Weighted clusters for the spin-1/2 ring-exchange model on the octahedral lattice, K = 1

Spins 1/2 sit on the infinite octahedral lattice (corner-sharing octahedra, as the anions of a cubic perovskite). Its 3D cell has three sites (A1 to A3), and A2(−1,0,0) is A2 shifted by (−1,0,0) cells. Each cell's twelve bonds are equivalent, with J = 1: A1–A2, A1–A2(−1,0,0), A1–A2(0,0,1), A1–A2(−1,0,1), A1–A3, A1–A3(−1,0,0), A1–A3(0,1,0), A1–A3(−1,1,0), A2–A3, A2–A3(0,1,0), A2–A3(0,0,−1), A2–A3(0,1,−1).
H = Σ J Sᵢ·Sⱼ + K Σ R counts each bond once, with K = 1 and ħ = 1. Each cell has a term R on the rings A1–A2–A1(1,0,0)–A2(0,0,1), A1–A3–A1(1,0,0)–A3(0,1,0) and A2–A3–A2(0,0,1)–A3(0,1,0). It is the cyclic permutation of the four spins plus its inverse. Bound the ground-state energy per site, e.

Bounds are rounded outwards (lower ones down, upper ones up), and a tiny safety margin can shift even round values. Unless stated otherwise, gaps and percentages come from the printed numbers.

Let c be the mean of ⟨S·S⟩ over the bonds and r that of ⟨R⟩ over the rings. Then e = 4c + r. One bond has S·S = −3/4, 1/4 at total spin 0, 1, with levels −0.75, 0.25. R lies between −2 and 2. Term by term, e ≥ −4 × 0.75 − 2 = −5.0000.

Any state bounds e from above. These repeat a unit along the given cell vectors, perhaps with commuting or disjoint gates on top, so that interval arithmetic can evaluate them on the infinite lattice.
optimized unit | repeated by | e ≤
six unentangled spins | (1,1,0) (1,0,1) (0,1,1) | −0.5 + 10⁻⁶
one 12-site cluster | (1,0,1) (1,0,−1) (0,2,0) | −1.3863
one 12-site cluster joined by three 4-site gates | (1,0,1) (1,0,−1) (0,2,0) | −1.3893

For Anderson's cluster bound, spread one cell's total couplings, 12 for c and 3 for r, over the matching terms in a cluster, to make an operator W. Averaged over its symmetry copies, ⟨W⟩ = 3e in the ground state, so e ≥ λ/3 for its lowest eigenvalue λ. The weights can be tuned, and other terms added with weights that cancel over equivalent places, since neither changes that average. These are six of 43 clusters tried with tuned weights, each the best trade-off of bound and simplicity in its size range, except II, picked as a weaker contrast:
I, A1 with five of its eight neighbours: A1, A2(−1,0,0), A3(−1,0,0), A3(−1,1,0), A2(−1,0,1), A2
II, a square with two of its 18 neighbours: A1, A2, A1(1,0,0), A2(0,0,1), A3, A3(0,1,0)
III, a triangle with five of its 15 neighbours: A1, A2, A3, A2(0,0,1), A1(1,0,0), A3(0,1,0), A1(0,0,−1), A3(0,0,−1)
IV, A1 with its eight neighbours and two further sites: A1, A2, A3, A2(−1,0,0), A2(0,0,1), A3(−1,0,0), A3(0,1,0), A2(−1,0,1), A3(−1,1,0), A1(1,0,0), A1(−1,0,0)
V, a square with eight of its 18 neighbours and one further site: A1, A2, A1(1,0,0), A2(0,0,1), A1(0,0,−1), A1(1,0,−1), A2(0,0,−1), A3, A3(0,1,0), A3(0,0,−1), A3(0,1,−1), A2(1,0,0), A2(−1,0,0)
VI, a square with two of its 18 neighbours and ten further sites: A1, A2, A1(1,0,0), A2(0,0,1), A3, A3(0,1,0), A1(0,1,0), A1(0,−1,0), A2(0,1,0), A2(0,−1,0), A1(1,1,0), A1(1,−1,0), A2(0,1,1), A2(0,−1,1), A3(0,−1,0), A3(0,2,0)

The table has certified lower bounds on e, with the number of free weights in brackets. The gap is from a row's best bound to the best trial state's energy, relative to 1.6393, that state's depth below the infinite-temperature energy 0.25.
cluster | sites | bonds | equal weights | tuned weights | added pair terms | added four-site terms | gap | seconds
I | 6 | 9 | −3.0001 | −2.9069 (5) | −2.9069 (6) | −2.9069 (11) | 93% | <0.1
II | 6 | 12 | −3.0001 | none free | none free | none free | 98% | <0.1
III | 8 | 15 | −3.0001 | −2.4301 (9) | −2.4252 (11) | −2.3276 (60) | 57% | 0.2
IV | 11 | 24 | −2.4464 | −1.8866 (3) | −1.8409 (4) | −1.6971 (10) | 19% | 0.5
V | 13 | 28 | −2.4052 | −1.8860 (7) | −1.8388 (16) | −1.6953 (154) | 19% | 35
VI | 16 | 36 | −2.3622 | −1.7651 (7) | −1.7584 (11) | not run | 23% | 12
On V, tuned weights close 51% of the gap from −2.4052, added pair terms 4.6% and added four-site terms 14%.

Number the sites of VI from 1 to 16. Each row's terms share its weight evenly.
for | terms | equal weight | mean in a ground state of that W | tuned weight
c | 1–2, 1–4, 2–3, 3–4 | 4/3 | 0.000 | 1.245
c | 1–5, 1–6, 2–5, 2–6, 3–5, 3–6, 4–5, 4–6 | 8/3 | 0.000 | 5.325
c | 5–8, 5–10, 5–12, 5–14, 6–7, 6–9, 6–11, 6–13 | 8/3 | −0.242 | 5.89
c | 7–9, 7–13, 8–10, 8–14, 9–11, 10–12, 11–13, 12–14 | 8/3 | −0.250 | 1.048
c | 7–16, 8–15, 9–16, 10–15, 11–16, 12–15, 13–16, 14–15 | 8/3 | −0.250 | −1.508
r | 1–2–3–4 | 1/3 | −2.000 | −0.159
r | 1–5–3–6, 2–5–4–6 | 2/3 | −0.776 | 1.615
r | 7–6–11–16, 8–15–12–5, 9–6–13–16, 10–15–14–5 | 4/3 | −1.942 | 1.77
r | 7–9–11–13, 8–10–12–14 | 2/3 | −2.000 | −0.226
Equal weights let r be −2.000 on 7–9–11–13 but −0.776 on the equivalent 1–5–3–6. Tuning gives these two terms the weights −0.11 and 0.81, and both means become −1.233 in a mixture of the tuned W's lowest states. For total Sᶻ = 0, 1, 2, 3, 4, W's lowest levels are −5.2956, −5.2953, −5.2953, −5.2953, −5.2953, and no other sector goes below the least of them. With these rounded weights, interval Cholesky factorization proves W ≥ −5.2956, so e ≥ −1.7652. The table's −1.7651 comes from a separate certificate, with the weights tuned to seven decimals.

That optimum still tells apart operators that the lattice makes equivalent. Added terms equalize the sets (a) and (b) in turn.
set | added terms | mean just before its turn | weight
(a) | S·S on 1–3, 2–4 | −0.091 | −0.516
(a) | S·S on 5–6 | 0.036 | −0.409
(a) | S·S on 5–15, 6–16 | 0.051 | 0.518
(a) | S·S on 7–11, 8–12, 9–13, 10–14 | −0.073 | 0.407
(b) | S·S on 1–15, 1–16, 2–15, 2–16, 3–15, 3–16, 4–15, 4–16 | 0.003 | 0.326
(b) | S·S on 5–7, 5–9, 5–11, 5–13, 6–8, 6–10, 6–12, 6–14 | −0.009 | −0.326
The nine earlier weights are now 0.766, 2.306, 8.138, 1.534, −0.744, −0.12, 1.809, 1.55, −0.239. With this rounding, W ≥ −5.2763, so e ≥ −1.7588, a gain of 0.0064. With unrounded weights, the two steps bring 88% and 12% of the gain. The table's −1.7584 comes from a separate certificate, with the weights tuned to seven decimals.

The best lower bound is the table's entry for V with added four-site terms, whose certificate isn't printed. So −1.6953 ≤ e ≤ −1.3893, which is 0.8893 to 1.1953 below the unentangled state's −0.5. Diagonalizing 12 sites with periods (1,1,1) (1,1,−1) (1,−1,1) gives an uncertified −2.0000, which the lower bound rules out for the infinite lattice.
uncertified mean | optimum of cluster V | best trial state | difference × coefficient in e
c | −0.1506 | −0.1280 | 0.0904
r | −1.0930 | −0.8774 | 0.2156
The last column adds up to 0.3060, which is cluster V's gap.

Retuning cluster V, without added terms, at other values of K gives these bounds, beside its uncertified means:
K | e ≥ | c | r
0.25 | −1.0231 | −0.19 | −1.11
0.5 | −1.3060 | −0.18 | −1.15
0.75 | −1.5948 | −0.18 | −1.16
1.25 | −2.1780 | −0.18 | −1.17
1.5 | −2.4704 | −0.18 | −1.17
2 | −3.0816 | −0.12 | −1.29
Used as a trial state at another K, the original ground state has energy e + (r)(K − 1), which can't be below that row's bound. Since e ≤ −1.3893, K = 2 gives r ≥ (−3.0816 + 1.3893)/1 ≥ −1.693 and K = 0.25 gives r ≤ (−1.0231 + 1.3893)/(−0.75) ≤ −0.488.